The third [3,1]P° level of four electrons on a many-valley donor of charge 10, by projecting the repulsion

In an isotropic effective-mass model, four electrons with spin and valley labels are bound to a fixed charge Z = 10. In the continuum and in effective hartree, H = Σᵢ(pᵢ²/2 − 10/rᵢ) + Σᵢ<ⱼ 1/rᵢⱼ. The sector [3,1]P° has an orbital function of Young symmetry [3,1] (three electrons can share an orbital, but not four), L = 1 and odd parity, with multiplets at E₁ ≤ E₂ ≤ …. Enclose E₃.

Bounds and ranges are rounded outwards (lower ends down, upper ends up), with the blocks' levels rounded down. The shares kept and each step's gap come from the printed numbers.

Without repulsion the orbitals lie at −50/n², and [3,1]P° begins with 1s³2p at −162.5; 1s³3p at −155.556; 1s³4p at −153.125; 1s³5p at −152. So E₃ ≥ −153.125. As Z → ∞ the third level becomes 1s³4p. The hydrogenic Slater integrals of 1s³4p, in units of Z, are F⁰ = 5/8 for 1s²; F⁰ = 120149/1953125, G¹ = 270144/48828125 for 1s4p.

For a projector P on pair functions, Cauchy–Schwarz gives 1/r₁₂ ≥ P(P r₁₂ P)⁻¹P (Bazley). With a single function this replaces ⟨1/r₁₂⟩ by 1/⟨r₁₂⟩. At Z = 10 the six pairs of 1s³4p [3,1]P° are:
pair | number | ⟨1/r₁₂⟩ | ⟨r₁₂⟩ | share kept
1s² [2]S | 3 | F⁰ = 6.250 | 0.2188 | 73%
1s4p [1,1]P° | 2 | F⁰ − G¹/3 = 0.5967 | 2.307 | 73%
1s4p [2]P° | 1 | F⁰ + G¹/3 = 0.6336 | 2.305 | 68%
Summed over pairs, that keeps 15.0 of a repulsion of 20.6.

Let P cover all pairs from 1s, 2p–4p, so that an electron outside this set feels no repulsion. Lower all omitted orbitals of each l to the first of them, written for instance ≥5p (Fox). This comparison Hamiltonian splits into blocks. The inner block, with all four in the set, has 48 states, starting at −142.917, −139.130 and −137.711. The others have infinitely degenerate levels. Here are the lowest few, one for each symmetry of the core, which is named by its largest component:
1s³ [3]S + ≥5p: −136.200 − 50/25 ≥ −138.200
1s²2p [2,1]P° + ≥2s: −103.996 − 50/4 ≥ −116.496
The first undercuts −137.711, so E₃ ≥ −138.200.

Next we add hydrogenic shells or compact orbitals r^(l+j) exp(−20r), j = 0, 1, …, whose one-electron levels are also replaced by lower bounds. Compact (1,1) means one s and one p in all. At each step E₃ lies above the lesser of the two block columns, and below full CI in the same orbitals, all verified in interval arithmetic. Gaps are relative to 19.542, the best CI energy's rise above −153.125, and times leave out the integrals and the other moves.
step | added | states | inner block's third level | lowest other block | CI | gap | seconds | other moves tried, and their gaps
1 | 1s, 2p–4p | 48 | −137.711 | [3]S + ≥5p at −138.200 | −131.461 | 34% | 0.2 | –
2 | compact (1,1) | 232 | −135.051 | [3]S + ≥5p at −135.530 | −131.814 | 19% | 0.1 | 5p: 26%
3 | 5p | 430 | −135.148 | [3]S + ≥6p at −134.918 | −133.072 | 11% | 0.1 | compact (2,2,1): 12%
4 | compact (2,2,1) | 2028 | −134.319 | [3]S + ≥6p at −134.098 | −133.418 | 4.6% | 0.5 | 6p: 11%
5 | compact (3,3,2,1) | 7498 | −134.056 | [3]S + ≥6p at −133.846 | −133.539 | 2.6% | 2.3 | 6p: 4.6%; 3d: 4.6%
6 | compact (5,4,3,2) | 23394 | −133.944 | [3]S + ≥6p at −133.744 | −133.580 | 1.9% | 6.4 | 6p: 2.6%; 3d: 2.6%
7 | 6p | 29592 | −133.939 | [3]S + ≥7p at −133.376 | −133.583 | 1.8% | 8.8 | 3d: 1.9%
Step 3 moves the limiting block's ≥5p to ≥6p, worth 50(1/25 − 1/36) = 0.611, and the bound, now set by the inner block, gains 0.382. Thus −133.939 ≤ E₃ ≤ −133.583, from step 7.

These diagnostics are uncertified, and use unrounded values. The last CI state's repulsion of 18.4 comes mainly from the pair symmetries below. The fourth column is the share that the projection misses in each step's own CI state. The last is how far the third inner level, whichever state that then is, falls if this symmetry's repulsion is dropped.
symmetry | pairs | repulsion | missed at steps 1–7 | fall
[2]S | 3.00 | 17.1 | 26%, 6.6%, 6.6%, 3.1%, 2.2%, 1.7%, 1.7% | 17.6
[1,1]P° | 2.00 | 0.834 | 30%, 21%, 2.9%, 1.5%, 0.82%, 0.58%, 0.42% | 0.975
[2]P° | 1.00 | 0.443 | 37%, 24%, 4.6%, 2.3%, 1.2%, 0.94%, 0.80% | 0.497
In all 0.31 is missed, 98% of it in [2]S pairs, against a last gap of 0.356. Traces aside, the CI state (in brackets, the inner block's) has 2.999 (2.999) s and 1.001 (1.001) p electrons, and in unscreened orbitals it includes 54% (40%) 1s³5p, 35% (47%) 1s³4p, 8.1% (8.5%) 1s³3p and 1.3% (1.2%) 1s³2p.

The [3,1]P° continuum starts at the lowest [3]S level of three electrons, which a separate calculation puts in [−132.06, −132.05]. So E₃ is bound by 1.52 to 1.89. Step 7's other eigenvalues put E₁ in [−138.727, −138.325] and E₂ in [−135.174, −134.799]. With the inner block's next level in place of its third, the lower bound on E₄ first clears −133.583 at step 7, with −133.376, which proves E₄ − E₃ ≥ 0.207.

Beyond first order, Δ = E₃ + (49/32)Z² − 2.05770Z lies in [−1.391, −1.035]. Projection and CI at other charges give:
Z = 6 (1s, 2p–7p + 14 compact): E₃ in [−43.997, −43.831], Δ in [−1.219, −1.052]
Z = 18 (1s, 2p–7p + 14 compact): E₃ in [−460.858, −460.072], Δ in [−1.772, −0.985]